Two strictly correlated electrons in a power-law cloud with a dome-shaped core

In continuous three-dimensional space, two electrons have a density ρ that is the sum of a part ∝ (1 − r²/4)² for r < 2, holding 1, and a part ∝ (1 + r²/16)⁻⁵, holding 1. Pairs at distance d repel with w = 1/d. V is the least mean repulsion of any plan, a joint distribution of the two positions with density ρ.

Bounds on the repulsion are rounded outwards (lower ones down, upper ones up). Gaps come from the printed numbers.

The distance is at most r₁ + r₂, with equality on opposite sides of the centre. Its mean is therefore at most ∫rρ ≈ 1·1.09375 + 1·2.716 ≈ 3.810, and as w is falling and convex, V ≥ w(∫rρ) ≥ 0.262. Placing the second electron at −r₁ gives V ≤ ∫ρ/(4r) ≤ 0.401. Convexity also makes it best to match small radii with large ones, since swapping partners brings two distances closer together whenever one pair has both larger radii. With N(r) the mean number within r, the optimal plan has N(r₁) = t and N(r₂) = 2 − t, for t uniform in (0, 1). The two radii meet at r = 1.46.

To bound its energy, cut t into K equal slices. Since w is convex, a pair's mean repulsion in a slice is at least w at its mean distance (Jensen), and at most the chord of w there, drawn across all distances that the positions' ranges allow (w at the least, if they are unbounded). For K = 5, with the chords from unrounded radii:
t | inner radius | outer radius | mean distance | repulsion ≥ | ≤
0 to 0.2 | 0 to 0.716 | 3.72 to ∞ | 0.528 + 5.01 | 0.180 | 0.269
0.2 to 0.4 | 0.716 to 0.937 | 2.78 to 3.72 | 0.833 + 3.21 | 0.247 | 0.253
0.4 to 0.6 | 0.937 to 1.11 | 2.13 to 2.78 | 1.03 + 2.45 | 0.287 | 0.292
0.6 to 0.8 | 1.11 to 1.28 | 1.68 to 2.13 | 1.20 + 1.87 | 0.325 | 0.329
0.8 to 1 | 1.28 to 1.46 | 1.46 to 1.68 | 1.37 + 1.56 | 0.341 | 0.344

Averaging over the slices, with the last upper bound standing for V in gap/V:
K | V ≥ | V ≤ | gap/V | time
1 | 0.262 | 0.687 | 153% | <0.01 s
2 | 0.272 | 0.376 | 37% | <0.01 s
5 | 0.2760 | 0.2974 | 7.7% | 0.01 s
20 | 0.27791 | 0.28040 | 0.90% | 0.03 s
100 | 0.278128 | 0.278405 | 0.10% | 0.1 s
500 | 0.278156 | 0.278193 | 0.013% | 0.6 s

The dual certificate is the Kantorovich potential u, with u′(r) = w′(r + f), where f is the partner's radius, and u(∞) = 0. Then u(r₁) + u(r₂) − w(d) is greatest on the plan, where it equals 0.510, so V = ∫ρu − 0.510. Uncertified values:
r | N(r) | f | w(r + f) | u(r) | u(f)
0.25 | 0.010 | 7.66 | 0.126 | 0.508 | 0.129
0.44 | 0.051 | 5.44 | 0.170 | 0.504 | 0.176
0.64 | 0.147 | 4.11 | 0.211 | 0.497 | 0.224
0.84 | 0.304 | 3.17 | 0.249 | 0.486 | 0.274
0.98 | 0.446 | 2.62 | 0.278 | 0.477 | 0.312
1.1 | 0.583 | 2.185 | 0.304 | 0.466 | 0.348
1.2 | 0.703 | 1.85 | 0.328 | 0.456 | 0.382
1.4 | 0.938 | 1.517 | 0.343 | 0.434 | 0.420
1.5 | 1.045 | 1.415 | 0.343 | 0.422 | 0.432
1.9 | 1.320 | 1.18 | 0.325 | 0.377 | 0.458
2.8 | 1.604 | 0.933 | 0.268 | 0.298 | 0.480
4.1 | 1.852 | 0.642 | 0.211 | 0.225 | 0.497